Temple's inequality by Wick ordering in three dimensions

(a) A particle in three dimensions has H = −∇² + V with V = z⁴/4 + x² − xz/4 + y² − yz + z² (ħ²/2m = 1). E₀ is its lowest energy. Enclose E₀ from the mean and variance of H in a Gaussian.
(b) As in (a), with V = z⁴/4 + x² − xz + y² − yz + z².

Bounds are rounded outwards (lower ones down, upper ones up), and energy variances are rounded up. Gaps and percentages come from the rounded numbers as printed.

(a) The ground state is unchanged by every reversal of coordinates that keeps V; let E₁ be the next such level. With V₀ = 16x²/25 + 16y²/25 + 16z²/25,
  V − V₀ = (1/4)(z² − 22/25)² + (9/25)(x − 25z/72)² + (9/25)(y − 25z/18)² + 179z²/2880 − 121/625
V₀'s first such excited state is the one that grows as x² times its Gaussian, at 4/5 + 4/5 + 4/5 + 8/5 + 8/5 = 28/5, so E₁ ≥ 28/5 − 121/625 > 27/5 = ρ. If E₁ ≥ ρ, then (H − E₀)(H − ρ) ≥ 0, so a state of mean energy η < ρ and variance σ² gives Temple's bounds η − σ²/(ρ − η) ≤ E₀ ≤ η.

If a Gaussian φ² gives x the variance α, the Wick powers :x²: = x² − α, :x³: = x³ − 3αx and :x⁴: = x⁴ − 6αx² + 3α² are orthogonal, with ⟨(:xⁿ:)²⟩ = n!αⁿ. Mixed powers are their products. In them, the constant term of Hφ/φ is η and the rest gives σ².

Take φ = e^(−x²/2 − y²/2 − z²/2), with variances (1/2, 1/2, 1/2). Then
  Hφ/φ = z⁴/4 − xz/4 − yz + 3
    = (1/4):z⁴: − (1/4):xz: − :yz: + (3/4):z²: + 51/16
  σ² = (1/4)²(3/2) + (1/4)²(1/4) + (1/4) + (3/4)²(1/2) ≤ 0.641
with 44% of that from :z²:. So η = 51/16 and E₀ ≥ 51/16 − 0.641/(27/5 − 51/16) > 2.897.

Take φ = e^(−x²/2 − y²/2 − 2z²/3), with variances (1/2, 1/2, 3/8). Then
  Hφ/φ = z⁴/4 − xz/4 − yz − 7z²/9 + 10/3
    = (1/4):z⁴: − (1/4):xz: − :yz: − (31/144):z²: + 2417/768
  σ² = (1/4)²(243/512) + (1/4)²(3/16) + (3/16) + (31/144)²(9/32) ≤ 0.242
with 77% of that from :yz:. So η = 2417/768 and E₀ ≥ 2417/768 − 0.242/(27/5 − 2417/768) > 3.039.

So 3.039 ≤ E₀ ≤ 3.148, a gap of 3.5% of the zero-point energy. Numerically (uncertified) E₀ ≈ 3.0923. On the same scale the lower bounds 2.897 and 3.039 miss it by 6.3% and 1.7%, and the upper bounds 3.188 and 3.148 by 3.1% and 1.8%.

(b) With V₀ = 9x²/16 + 9y²/16 + 9z²/16,
  V − V₀ = (1/4)(z² − 3/2)² + (7/16)(x − 8z/7)² + (7/16)(y − 8z/7)² + 5z²/112 − 9/16
V₀'s first such excited state is the one that grows as x² times its Gaussian, at 3/4 + 3/4 + 3/4 + 3/2 + 3/2 = 21/4, so E₁ ≥ 21/4 − 9/16 > 23/5 = ρ.

Take φ = e^(−x²/2 − y²/2 − z²/2), with variances (1/2, 1/2, 1/2). Then
  Hφ/φ = z⁴/4 − xz − yz + 3
    = (1/4):z⁴: − :xz: − :yz: + (3/4):z²: + 51/16
  σ² = (1/4)²(3/2) + (1/4) + (1/4) + (3/4)²(1/2) ≤ 0.875
with 32% of that from :z²:. So η = 51/16 and E₀ ≥ 51/16 − 0.875/(23/5 − 51/16) = 4643/1808 > 2.56.

Take φ = e^(−x²/2 − y²/2 − 3z²/4), with variances (1/2, 1/2, 1/3). Then
  Hφ/φ = z⁴/4 − xz − yz − 5z²/4 + 7/2
    = (1/4):z⁴: − :xz: − :yz: − (3/4):z²: + 19/6
  σ² = (1/4)²(8/27) + (1/6) + (1/6) + (3/4)²(2/9) ≤ 0.477
with 35% of that from :xz:. So η = 19/6 and E₀ ≥ 19/6 − 0.477/(23/5 − 19/6) = 36557/12900 > 2.83.

So 2.83 ≤ E₀ ≤ 3.17, a gap of 11% of the zero-point energy. Numerically (uncertified) E₀ ≈ 3.044. On the same scale the lower bounds 2.56 and 2.83 miss it by 16% and 7.0%, and the upper bounds 3.19 and 3.17 by 4.8% and 4.1%.